Young-diagram inequalities for an SU(4) strip with three sites and one pentagon per cell

For each n ∈ ℤ, the sites aₙ, bₙ and cₙ have four states (colours), P swaps two sites, and

H = Σₙ [P(aₙ, bₙ) + 2 [P(aₙ, cₙ) + P(cₙ, aₙ₊₁)] + P(bₙ, bₙ₊₁)].

Bound the ground-state energy per cell, e, in exact rationals.

Bounds and percentage ranges are rounded outwards (lower ends down, upper ends up). The gap and percentages come from the printed bounds.

Averaged over n, let x = ⟨P(aₙ, bₙ)⟩, y = ⟨P(aₙ, cₙ) + P(cₙ, aₙ₊₁)⟩/2 and z = ⟨P(bₙ, bₙ₊₁)⟩, so that e = x + 4y + z. A block here is two groups of sites, with one coupling inside each and one between them. The sum P(A) of all swaps in a group equals Σ(column − row) over the boxes of its Young diagram, which has at most four rows and is written by row lengths. The swaps across are P(A; B) = P(A ∪ B) − P(A) − P(B), and α⊗β → γ gives the diagrams of A, B and A ∪ B. A block's lowest level, averaged over its images under the lattice's symmetries, is a linear inequality on the means, and a linear program combines these.

Single bonds give x ≥ −1, y ≥ −1 and z ≥ −1, so e ≥ −1 − 4 − 1 = −6. Such blocks of three, four, five or six gain nothing in x, y and z alone.

Bring in the uncoupled p = ⟨P(aₙ, aₙ₊₁)⟩, which must cancel in the end:
- P(a₁, c₁, b₂, c₂, a₃; a₂) is least for [221]⊗[1] → [2211], at −5 + 2 = −3, tied with [311]⊗[1] → [3111], so x + 2y + 2p ≥ −3.
- 2P(a₁, a₂; c₁) − P(a₁, a₂) is least for [11]⊗[1] → [111], at 2(−3 + 1) − (−1) = −3, tied with [2]⊗[1] → [21], so 4y − p ≥ −3.
Then e = (3/5)x + (2/5)(x + 2y + 2p) + (4/5)(4y − p) + z ≥ −3/5 − 6/5 − 12/5 − 1 = −26/5 = −5.2. An optimal point is x = −1, y = −4/5, z = −1, p = −1/5.

Bring in the uncoupled q = ⟨P(aₙ, bₙ₊₁) + P(bₙ, aₙ₊₁)⟩/2, which must cancel in the end:
- 2P(b₁, c₁, b₂; a₁, a₂) − P(a₁, a₂) is least for [111]⊗[2] → [2111], at 2(−5 + 3 − 1) − 1 = −7, tied with [21]⊗[11] → [2111] and [21]⊗[2] → [221], so 4x + 4y − p + 4q ≥ −7.
- 2P(b₁, a₂; b₂) − P(b₁, a₂) is least for [11]⊗[1] → [111], at 2(−3 + 1) − (−1) = −3, tied with [2]⊗[1] → [21], so 2x + 2z − q ≥ −3.
Then e = (2/5)(x + 2y + 2p) + (1/20)(4x + 4y − p + 4q) + (1/5)(2x + 2z − q) + (3/4)(4y − p) + (3/5)z ≥ −6/5 − 7/20 − 3/5 − 9/4 − 3/5 = −5. An optimal point is x = −2/3, y = −5/6, z = −1, p = −1/3, q = −1/3.

All two-group blocks of up to six among seven consecutive sites (ordered a₁, b₁, c₁, a₂, …), with 13 unknowns, give e ≥ −4.8250 from 12 inequalities, a separate certificate that is not printed. The uncoupled p and q were picked with hindsight, by trying subsets of the means in this program's certificate.

From above, take products of antisymmetrized blocks. A swap is −1 inside one, and between blocks its mean is the chance of equal colours. Periods of 1, 2, 3 and 4 cells were searched.
- Single sites, repeated every two cells: give colour 1 to a₁, a₂, colour 2 to b₁, c₁, c₂ and colour 3 to b₂. Then x = 0, y = 0 and z = 0, so e ≤ 0.
- Pairs, repeated every four cells: antisymmetrize b₁b₂ in colours {1, 2}, c₁a₂ in colours {2, 3}, c₂a₃ in colours {1, 4}, b₃b₄ in colours {3, 4}, c₃a₄ in colours {2, 3} and c₄a₅ in colours {1, 4}. Then x = 1/4, y = (−4×1 + 4×0)/8 = −1/2 and z = (−2×1 + 2×0)/4 = −1/2, so e ≤ −9/4 = −2.25.
- Up to four sites, repeated every four cells: antisymmetrize b₁b₂ in colours {1, 2}, c₁a₂c₂a₃ in a singlet, b₃b₄ in colours {3, 4} and c₃a₄c₄a₅ in a singlet. Then x = 1/4, y = (−6×1 + 2×1/4)/8 = −11/16 and z = (−2×1 + 2×0)/4 = −1/2, so e ≤ −3.

Numerically, weighted clusters of 8 sites certify e ≥ −4.512 (0.6 s for the best cluster tried), and a matrix-product state of bond dimension 32 certifies e ≤ −3.916 (8 s). The gap between the rational bounds −4.8250 (from all two-group blocks) and −3 is 1.83, about 34% of the best upper bound's depth below the infinite-temperature energy of 1.5. By the numerical bounds, the rational lower bound's own error is 17 to 50% of that gap.

The matrix-product state has x = −0.202, y = −0.772, z = −0.626, p = −0.218 and q = 0.336 (uncertified).